Adsorbed layer on the square lattice, with a hard core, V₆, V₇ and V₈

The infinite square lattice consists of the integer points (x, y), with metric R² = x² + y². Each site has an occupation n = 0 or 1, and H = Σ V nᵢnⱼ, counting each pair once, with couplings labelled by symmetry class. No two particles may form a pair of class 1, 2, 3, 4 or 5. The particles model adatoms on the hollow sites of an fcc(100) face, ignoring any lower symmetry of the substrate.

class | R² | example | pairs per site
1 | 1 | (0,0) to (1,0) | 2
2 | 2 | (0,0) to (1,1) | 2
3 | 4 | (0,0) to (2,0) | 2
4 | 5 | (0,0) to (2,1) | 4
5 | 8 | (0,0) to (2,2) | 2
6 | 9 | (0,0) to (3,0) | 2
7 | 10 | (0,0) to (3,1) | 4
8 | 13 | (0,0) to (3,2) | 4

Bound the least energy per site E₀ at each coverage θ from 0 to close packing, for (V₆, V₇, V₈) = (3, −2, 1), (8, 9, −5), (4, 2, 3), (3, 1, 2), (10, 7, 3), (20, 19, 3), (20, 16, 3) and (20, 16, 11).

With spatial averages θ = ⟨n⟩ and P = ⟨nᵢnⱼ⟩, the energy per site is E = 2V₆P₆ + 4V₇P₇ + 4V₈P₈. An inequality that holds in every state of a small cluster can be averaged over all the cluster's symmetry images. That makes it a linear constraint on these moments in any configuration, periodic or not. Below, a, b, c, … are the values on a cluster's sites, in order, and brackets give the classes of their pairs. Coexisting domains of two structures attain the chord between their points (θ, E). Kanamori's method proves a chord to be E₀ by writing E minus the chord as a sum of nonnegative terms.

For (3, −2, 1), E = 6P₆ − 8P₇ + 4P₈. A search of periodic cells suggests these structures, with moments (θ, P₆, P₇, P₈):
I: the empty lattice; (0, 0, 0, 0); E = 0
II: particles only where 3x − y ≡ 0 mod 10 (10-site √10×√10 cell); (1/10, 0, 1/20, 0); E = −2/5
III: particles only where 3x − y ≡ 0 mod 9 (9-site cell); (1/9, 1/18, 1/36, 1/36); E = 2/9

On the 4-site cluster a (0,−1), b (0,0), c (3,0), d (0,1) [ab, ad, bd excluded; bc in class 6; ac, cd in 7], the integer N = a+b−c+d has ⟨N⟩ = 2θ and ⟨N²⟩ = 4θ − 2P₆ − 4P₇, so N(N−1) ≥ 0 gives L₁ = θ − P₆ − 2P₇ ≥ 0.
Chord I–II is exact, as E + 4θ = 4L₁ + 10P₆ + 4P₈ ≥ 0.
On the 5-site cluster a (1,0), b (2,0), c (0,1), d (0,2), e (3,3) [ab, ac, ad, bc, bd, cd excluded; be, de in 7; ae, ce in 8], L₂ = ⟨e(1−a)(1−b)(1−c)(1−d)⟩ = θ − 2P₇ − 2P₈ ≥ 0.
On a (0,−1), b (−1,0), c (0,0), d (1,0), e (2,0), f (0,1), g (1,1), k (2,1), l (0,2), m (1,2), o (2,2) [49 pairs excluded; al, be in 6; am, bk in 7; ao, bo in 8], N = a+b+c+d+e+f+g+k+l+m+o has ⟨N⟩ = 11θ and ⟨N²⟩ = 11θ + 4P₆ + 4P₇ + 4P₈, so (N−1)(N−2) ≥ 0 gives L₃ = 1 − 11θ + 2P₆ + 2P₇ + 2P₈ ≥ 0.
Chord II–III is exact, as E − (56θ − 6) = 6L₁ + 4L₂ + 6L₃ ≥ 0.
On a (0,0), b (3,0), c (0,1), d (0,2) [ac, ad, cd excluded; ab in 6; bc in 7; bd in 8], N = a−b+c+d has ⟨N⟩ = 2θ and ⟨N²⟩ = 4θ − 2P₆ − 2P₇ − 2P₈, so N(N−1) ≥ 0 gives L₄ = θ − P₆ − P₇ − P₈ ≥ 0.
Also 1/9 − θ = (1/9)L₃ + (2/9)L₄, so III is close-packed.

So at chemical potential μ the ground state has θ = 1/10 for −4 < μ < 56. A linear program at fixed θ also bounds E₀, starting from the range that the one-site moment leaves each term alone (Fréchet's inequalities). The table gives its bound at the θ of II and III as larger clusters are admitted, and the worst gap there, relative to |E| = 2/5 of II.

θ | 1/10 | 1/9 | gap
each term alone (Fréchet) | −4/5 | −8/9 | 278%
plus L on ≤ 4 sites | −2/5 | −4/9 | 167%
plus L on ≤ 5 sites | −2/5 | −4/9 | 167%
plus L on ≤ 11 sites | −2/5 | 2/9 | 0

For (8, 9, −5), E = 16P₆ + 36P₇ − 20P₈. The candidates are:
I: θ = 0, E = 0
IV: particles only where 3x + 2y ≡ 0 mod 12 (12-site cell); (1/12, 0, 0, 1/24); E = −5/6
III: θ = 1/9, E = 4/3

Chord I–IV is exact, as E + 10θ = 10L₂ + 16P₆ + 56P₇ ≥ 0.
On a (0,0), b (1,0), c (2,0), d (3,1), e (0,3) [ab, ac, bc, bd, cd excluded; ae in 6; ad, be in 7; ce, de in 8], L₅ = ⟨ad(1−e) + e(1−a)(1−b)(1−c)(1−d)⟩ = θ − P₆ − 2P₈ ≥ 0.
On a (0,−1), b (1,−1), c (−1,0), d (0,0), e (1,0), f (2,0), g (−1,1), k (0,1), l (1,1), m (2,1), o (0,2), p (1,2), r (2,2) [66 pairs excluded; ao, bp, cf, gm in 6; ap, bo, br, cm, fg, gr in 7; ar, cr in 8], N = a+b+c+d+e+f+g+k+l+m+o+p+r has ⟨N⟩ = 13θ and ⟨N²⟩ = 13θ + 8P₆ + 12P₇ + 4P₈, so (N−1)(N−2) ≥ 0 gives L₆ = 1 − 13θ + 4P₆ + 6P₇ + 2P₈ ≥ 0.
Chord IV–III is exact, as E − (78θ − 22/3) = 4L₂ + (40/3)L₅ + (22/3)L₆ ≥ 0.
So θ = 1/12 for −10 < μ < 78. At θ = 1/9 the linear program's bound, with Fréchet's inequalities always kept, drops from 4/3 to 8/9 without L₂. No other single L matters there.

For (4, 2, 3), E = 8P₆ + 8P₇ + 12P₈. The candidates are:
I: θ = 0, E = 0
V: particles only where 4x − y ≡ 0 mod 15 (15-site cell); (1/15, 0, 0, 0); E = 0
VI: particles only where 3x − y ≡ 0 mod 12 (12-site cell); (1/12, 0, 1/48, 0); E = 1/6
II: θ = 1/10, E = 2/5
VII: particles only at (0,0), with periods (3,0), (0,3) (9-site 3×3 cell); (1/9, 1/9, 0, 0); E = 8/9

Chord I–V is exact, as E = 8P₆ + 8P₇ + 12P₈ ≥ 0.
On a (0,−1), b (1,−1), c (2,−1), d (−1,0), e (0,0), f (1,0), g (2,0), k (3,0), l (−1,1), m (0,1), o (1,1), p (2,1), r (−1,2), s (0,2), t (1,2), u (2,2), v (0,3), add these lines, whose means follow the arrows:
  −2(a + b + c + d + e + f + g + l + m + o + p + r + s + t + u) → −30θ
  2(as + bt + cu + dg + lp + ru) + ek + ev → 14P₆
  2(ak + ar + at + bs + bu + cd + ct + dp + dv + gl + lu + pr) → 24P₇
  2(au + br + cl + cs + du + gr) → 12P₈
  2cr − 2kv → 0, in a further class 11, with R² = 18
Over 68 allowed states the least sum is −2, so L₇ = 1 − 15θ + 7P₆ + 12P₇ + 6P₈ ≥ 0.
Chord V–VI is exact, as E − (10θ − 2/3) = (2/3)L₇ + (10/3)P₆ + 8P₈ ≥ 0.
On a (0,−1), b (1,−1), c (2,−1), d (−1,0), e (0,0), f (1,0), g (2,0), k (−1,1), l (0,1), m (1,1), o (2,1), p (0,2), r (1,2), s (2,2) [74 pairs excluded; ap, br, cs, dg, ko in 6; ar, bp, bs, cd, cr, do, gk, ks in 7; as, ck, cp, ds in 8], N = a+b+c+d+e+f+g+k+l+m+o+p+r+s has ⟨N⟩ = 14θ and ⟨N²⟩ = 14θ + 10P₆ + 16P₇ + 8P₈, so (N−1)(N−2) ≥ 0 gives L₈ = 1 − 14θ + 5P₆ + 8P₇ + 4P₈ ≥ 0.
Chord VI–II is exact, as E − (14θ − 1) = L₈ + 3P₆ + 8P₈ ≥ 0.
Chord II–VII is exact, as E − (44θ − 4) = 4L₃ + 4P₈ ≥ 0.
So θ = 1/15 for 0 < μ < 10, θ = 1/12 for 10 < μ < 14 and θ = 1/10 for 14 < μ < 44.

For (3, 1, 2), E = 6P₆ + 4P₇ + 8P₈. The candidates are:
I: θ = 0, E = 0
V: θ = 1/15, E = 0
VI: θ = 1/12, E = 1/12
II: θ = 1/10, E = 1/5
III: θ = 1/9, E = 2/3

Chord I–V is exact, as E = 6P₆ + 4P₇ + 8P₈ ≥ 0.
Chord V–VI is exact, as E − (5θ − 1/3) = (1/3)L₇ + (11/3)P₆ + 6P₈ ≥ 0.
Chord VI–II is exact, as E − (7θ − 1/2) = (1/2)L₈ + (7/2)P₆ + 6P₈ ≥ 0.
Chord II–III is exact, as E − (42θ − 4) = 2L₁ + 4L₃ ≥ 0.
So θ = 1/15 for 0 < μ < 5, θ = 1/12 for 5 < μ < 7 and θ = 1/10 for 7 < μ < 42. At θ = 1/9 the linear program's bound drops from 2/3 to 5/9 without L₁. No other single L matters there.

For (10, 7, 3), E = 20P₆ + 28P₇ + 12P₈. The candidates are:
I: θ = 0, E = 0
V: θ = 1/15, E = 0
IV: θ = 1/12, E = 1/2
II: θ = 1/10, E = 7/5
III: θ = 1/9, E = 20/9

Chord I–V is exact, as E = 20P₆ + 28P₇ + 12P₈ ≥ 0.
Chord V–IV is exact, as E − (30θ − 2) = 2L₇ + 6P₆ + 4P₇ ≥ 0.
Chord IV–II is exact, as E − (54θ − 4) = 2L₆ + 2L₈ + 2P₆ ≥ 0.
Chord II–III is exact, as E − (74θ − 6) = 2L₃ + 4L₆ ≥ 0.
So θ = 1/15 for 0 < μ < 30, θ = 1/12 for 30 < μ < 54 and θ = 1/10 for 54 < μ < 74.

For (20, 19, 3), E = 40P₆ + 76P₇ + 12P₈. The candidates are:
I: θ = 0, E = 0
V: θ = 1/15, E = 0
IV: θ = 1/12, E = 1/2
VII: θ = 1/9, E = 40/9

Chord I–V is exact, as E = 40P₆ + 76P₇ + 12P₈ ≥ 0.
Chord V–IV is exact, as E − (30θ − 2) = 2L₇ + 26P₆ + 52P₇ ≥ 0.
Chord IV–VII is exact, as E − (142θ − 34/3) = (16/3)L₅ + (34/3)L₆ + 8P₇ ≥ 0.
So θ = 1/15 for 0 < μ < 30 and θ = 1/12 for 30 < μ < 142.

For (20, 16, 3), E = 40P₆ + 64P₇ + 12P₈. The candidates are:
I: θ = 0, E = 0
V: θ = 1/15, E = 0
IV: θ = 1/12, E = 1/2
III: θ = 1/9, E = 13/3

Chord I–V is exact, as E = 40P₆ + 64P₇ + 12P₈ ≥ 0.
Chord V–IV is exact, as E − (30θ − 2) = 2L₇ + 26P₆ + 40P₇ ≥ 0.
Chord IV–III is exact, as E − (138θ − 11) = L₂ + 4L₅ + 11L₆ ≥ 0.
So θ = 1/15 for 0 < μ < 30 and θ = 1/12 for 30 < μ < 138. At θ = 1/9 the linear program's bound drops from 13/3 to 38/9 without L₂. No other single L matters there.

For (20, 16, 11), E = 40P₆ + 64P₇ + 44P₈. The candidates are:
I: θ = 0, E = 0
V: θ = 1/15, E = 0
VI: θ = 1/12, E = 4/3
VII: θ = 1/9, E = 40/9

Chord I–V is exact, as E = 40P₆ + 64P₇ + 44P₈ ≥ 0.
Chord V–VI is exact, as E − (80θ − 16/3) = (16/3)L₇ + (8/3)P₆ + 12P₈ ≥ 0.
Chord VI–VII is exact, as E − (112θ − 8) = 8L₈ + 12P₈ ≥ 0.
So θ = 1/15 for 0 < μ < 80 and θ = 1/12 for 80 < μ < 112.

The searches whose results were kept took 0.4 s, with candidate clusters and inequalities already listed.